Ground-space overlaps and the gap of a spin-2 chain with a deformed double valence bond

On an infinite chain with the spin-2 states |2⟩, |1⟩, |0⟩, |−1⟩, |−2⟩, Ω has amplitudes ⋯A(s₁)A(s₂)⋯, where
A(2) = [[0,0,6], [0,0,0], [0,0,0]]
A(1) = [[0,3,0], [0,0,−3], [0,0,0]]
A(0) = [[1,0,0], [0,−2,0], [0,0,1]]
A(−1) = [[0,0,0], [−1,0,0], [0,1,0]]
A(−2) = [[0,0,0], [0,0,0], [1,0,0]]
In H = Σhᵢ, each h projects 2 adjacent sites on the kernel of their density matrix in Ω. Bound the bulk gap Δ.

All bounds are rounded outwards (lower ones down, upper ones up). Percentages come from the printed bounds.

The entries of A(s₁)A(s₂) give the 2-site states that occur in Ω:
(1,1): 6|2,−2⟩ − 3|1,−1⟩ + |0,0⟩
(1,2): 6|2,−1⟩ − 6|1,0⟩ + 3|0,1⟩
(1,3): 6|2,0⟩ − 9|1,1⟩ + 6|0,2⟩
(2,1): −3|1,−2⟩ + 2|0,−1⟩ − |−1,0⟩
(2,2): −3|1,−1⟩ + 4|0,0⟩ − 3|−1,1⟩
(2,3): −3|1,0⟩ + 6|0,1⟩ − 6|−1,2⟩
(3,1): |0,−2⟩ − |−1,−1⟩ + |−2,0⟩
(3,2): |0,−1⟩ − 2|−1,0⟩ + 3|−2,1⟩
(3,3): |0,0⟩ − 3|−1,1⟩ + 6|−2,2⟩
They span 9 of 25 dimensions. Products of length 2 span all 3×3 matrices and 3 sites have exactly 9 zero-energy states. So on any longer stretch those differ only by their end indices, and Ω is the infinite chain's only one.

Lower bounds. Let εₘ be the least nonzero level of m consecutive terms with open ends. Terms more than 1 apart commute, so their products are ≥ 0, and ‖h‖ ≤ 1. Squaring the block and adding its translates, as Knabe did, then gives Δ ≥ (mεₘ − 1)/(m − 1), which no length below makes positive. A semidefinite program also looks for a γ for which H² − γH splits into positive m-term pieces and positive distant products, so Δ ≥ γ.
m | largest matrix | εₘ ≥ | unknowns in the program | γ | seconds
2 | 19 | 0.1455 | 21 | fails (≈ −0.69) | 0.07
3 | 85 | 0.1407 | 768 | fails (≈ −0.020) | 1
4 | 381 | 0.1249 | – | not run | 0.6

The transfer map E(X) = ΣA(s)XA(s)ᵀ is [[1,9,36], [1,4,9], [1,1,1]] on X₁₁,X₂₂,X₃₃, [[−2,−9], [−1,−2]] on X₁₂,X₂₃ (likewise transposed) and 1 on X₁₃ (likewise transposed). From (x + 5)²(x − 1)⁴(x³ − 6x² − 45x + 41) = 0 its top eigenvalue is λ = 10.07, with left eigenvector L = diag(1, 2.557, 6.509) and right R = diag(1, 0.3928, 0.1536). The next in modulus is −5, so the correlation length is 1.43.

Inner products of n-site ground states are entries of Eⁿ, here block by block:
E²: [[46,81,153], [14,34,81], [3,14,46]]; [[13,36], [4,13]]; 1
E³: [[280,891,2538], [129,343,891], [63,129,280]]; [[−62,−189], [−21,−62]]; 1
They fix δ = ‖G_XY G_YZ − G_XYZ‖, where G projects on the zero-energy states of adjacent stretches X, Y, Z. Following Fannes, Nachtergaele and Werner, cover the chain by blocks XY of m terms, s = |X| = |Z| sites apart. Each is at least εₘ(1 − G), and those projectors add up to an operator with gap at least 1 − 2δ. Averaging over the s placements gives Δ ≥ (s/m)εₘ(1 − 2δ):
2+1+2 sites: δ ≤ 0.711, no bound
2+2+2 sites: δ ≤ 0.282, Δ ≥ (2/3)·0.1407·0.436 ≥ 0.0408
3+2+3 sites: δ ≤ 0.273, Δ ≥ (3/4)·0.1249·0.454 ≥ 0.0425
Nachtergaele's martingale method instead sorts an excitation by the leftmost site Z at which it leaves the ground space. If YZ has n sites and m terms, X is infinite and δ√n < 1, then Δ ≥ εₘ(1 − δ√n)²/m:
∞+2+1 sites: δ ≤ 0.296, δ√3 ≤ 0.513, Δ ≥ 0.1455·0.487²/2 ≥ 0.0172
∞+3+1 sites: δ ≤ 0.153, δ√4 ≤ 0.306, Δ ≥ 0.1407·0.694²/3 ≥ 0.0225
∞+4+1 sites: δ ≤ 0.0736, δ√5 ≤ 0.165, Δ ≥ 0.1249·0.835²/4 ≥ 0.0217

One site has density matrix [[0.183,0,0,0,0], [0,0.234,0,0,0], [0,0,0.199,0,0], [0,0,0,0.169,0], [0,0,0,0,0.215]]. A single mode Σₓe^(ikx)(Oₓ − ⟨O⟩)Ω is orthogonal to Ω, so Δ is at most its energy f/S, where f and S are the Fourier sums over all x of ⟨O₀†HOₓ⟩ and of the connected Cₓ = ⟨O₀†Oₓ⟩. Cₓ and S come from unrounded values. The 9 best distinct bounds from Sᶻ and the |s⟩⟨t|, with k the best multiple of π/2 or π/3 for each O:
O | ⟨O⟩ | C₀, C₁, C₂ | f | k | S | Δ ≤
Sᶻ | 0 | 2.00, −1.49, 0.732 | 0.549 − 0.549 cos k | π | 7.83 | 0.141
|2⟩⟨2| | 0.183 | 0.149, −0.0334, 0.0315 | 0.09627 − 0.008550 cos k | π | 0.3346 | 0.314
|1⟩⟨2| | 0 | 0.183, 0, 0.0162 | 0.1495 + 0.008945 cos k | π | 0.2416 | 0.582
|1⟩⟨0| | 0 | 0.199, −0.0465, 0.0251 | 0.2224 − 0.01153 cos k | π | 0.3909 | 0.599
|0⟩⟨1| | 0 | 0.234, −0.0465, 0.0251 | 0.289 − 0.0158 cos k | π | 0.426 | 0.716
|0⟩⟨−1| | 0 | 0.169, −0.0336, 0.0206 | 0.210 − 0.0114 cos k | π | 0.317 | 0.699
|−1⟩⟨−2| | 0 | 0.215, 0, 0.0191 | 0.2305 + 0.008553 cos k | π | 0.2844 | 0.781
|−2⟩⟨−1| | 0 | 0.169, 0, 0.0191 | 0.1449 + 0.01052 cos k | π | 0.2382 | 0.565
|−2⟩⟨−2| | 0.215 | 0.169, −0.0463, 0.0301 | 0.101 − 0.0143 cos k | π | 0.377 | 0.306
Optimizing a plane wave of one tensor that replaces the A's on 1, 2, 3 sites (36, 180, 900 parameters, 7 s) gives Δ ≤ 0.138, 0.107, 0.104 at k = π.

So 0.0425 ≤ Δ ≤ 0.104, a width of 59% of the upper bound. Overlapping blocks reach 41% of the upper bound, and the martingale method 22%.